Bounds on the addition energy of an octahedron in the Hubbard model

The six sites have one orbital each, and the 12 bonds are 1–2–3–4–5, 1–4, 1–5, 1–6, 2–5, 2–6, 3–5, 3–6 and 4–6. The Hamiltonian is H = −t Σ hᵢⱼ + U Σ nᵢ↑nᵢ↓, where hᵢⱼ = Σσ (c†ᵢσ cⱼσ + h.c.) hops along a bond. Here t = 1 and U = 2, so energies are in units of t.

E(N) is the lowest energy of this finite lattice model with N electrons and any spin. We bound Δ = E(6) + E(4) − 2E(5).

Bounds are rounded outwards (lower ones down, upper ones up, after a tiny safety margin that can shift even round values). Differences and percentages come from the printed numbers.

The one-electron levels are −4, 0 (three times) and 2 (twice), so five free electrons leave an open shell, with three in the three orbitals at 0.

energy | N = 4 | N = 5 | N = 6 | second difference
free electrons | −8.000 | −8.000 | −8.000 | 0.000
least interaction energy | 0 | 0 | 0 | 0
best determinant found (upper bounds) | −7.074 | −6.749 | −5.417 | 1.007
numerical eigenvector (upper bounds) | −7.181 | −6.879 | −5.653 | 0.924

The numerical eigenvectors have spins 0, 1/2 and 0. To prove Δ > 0, lower bounds on E(4) and E(6) must add up to more than 2×(−6.879) = −13.758. For each N we minimize ⟨H⟩ over moments for which ⟨A†B⟩ is a positive semidefinite matrix and ⟨A†(Σnᵢ − N)⟩ = 0, averaging over the 48 permutations of the sites that preserve H, and verify the dual solution in interval arithmetic. For N = 5 every multiplet has a member with total Sᶻ = ½, so that is fixed too. Rung 0 draws A and B from 1, cᵢσ, nᵢ, nᵢ↑nᵢ↓, cᵢ↑cᵢ↓ and the spins Sᵢ, and each later rung adds a family, all together with adjoints, spin-rotated images and i ↔ j.

rung | added | most moments | seconds | E(4) ≥ | E(5) ≥ | E(6) ≥ | Δ ≥ | Δ ≤
0 | – | 23 | 0.1 | −8.001 | −8.001 | −8.001 | −2.244 | 3.168
1 | nᵢ↓cᵢ↑ on the 6 sites | 31 | 0.1 | −7.724 | −7.430 | −6.579 | −0.545 | 2.026
2 | Sᶻᵢcⱼ↑ + S⁻ᵢcⱼ↓ on the 12 bonds | 65 | 0.3 | −7.354 | −6.992 | −6.221 | 0.183 | 1.150
3 | Sᶻᵢcₖ↑ + S⁻ᵢcₖ↓ on the 3 pairs i, k two bonds apart | 76 | 0.4 | −7.253 | −6.922 | −5.825 | 0.680 | 1.010
4 | c†ⱼ↓cᵢ↑cᵢ↓ on the 12 bonds | 117 | 0.4 | −7.252 | −6.917 | −5.816 | 0.690 | 1.000
5 | c†c and cc on all 15 pairs (the D, Q and G conditions) | 133 | 0.7 | −7.187 | −6.882 | −5.733 | 0.838 | 0.930
6 | nᵢcⱼ↑ on the 12 bonds | 179 | 0.9 | −7.186 | −6.882 | −5.710 | 0.862 | 0.930

Rung 2 is the first to prove Δ > 0. By the last, five electrons are favoured over both 4 and 6 for every chemical potential between −6.879 + 7.186 = 0.307 and −5.710 + 6.879 = 1.169. Rung 4 shows that the determinants' 1.007 is too high. The last brackets on the three energies are 0.005, 0.003 and 0.057 wide, which makes that on Δ 0.068 wide, or 7.4% of the trial states' |Δ|.

Rung 6 gives these bounds when it is told less about the sector.

rung 6 with | E(4) ≥ | E(5) ≥ | E(6) ≥ | Δ ≥ | Δ ≤
no condition on Sᶻ | −7.186 | −6.899 | −5.710 | 0.862 | 0.964
only ⟨Σnᵢ⟩ = N | −7.187 | −6.899 | −5.720 | 0.851 | 0.964

These are some of the last rung's uncertified moments, with the symmetry-averaged trial states' in brackets.

moment | N = 4 | N = 5 | N = 6
⟨n₁⟩ | 0.667 (0.667) | 0.833 (0.833) | 1.000 (1.000)
Σ⟨nᵢ↑nᵢ↓⟩ | 0.329 (0.333) | 0.464 (0.467) | 0.944 (1.007)

Around other electron numbers, rung 6 gives:

N | E(N) ≥ | E(N) ≤ | Δ ≥ | trial Δ | Δ ≤
2 | −7.720 | −7.719 | – | – | –
3 | −7.442 | −7.441 | −0.024 | −0.018 | −0.016
4 | −7.186 | −7.181 | 0.038 | 0.042 | 0.052
5 | −6.882 | −6.879 | 0.862 | 0.924 | 0.930
6 | −5.710 | −5.653 | 0.052 | 0.109 | 0.223
7 | −4.372 | −4.318 | −0.059 | 0.000 | 0.108
8 | −2.985 | −2.983 | 2.095 | 2.150 | 2.154
9 | 0.501 | 0.502 | – | – | –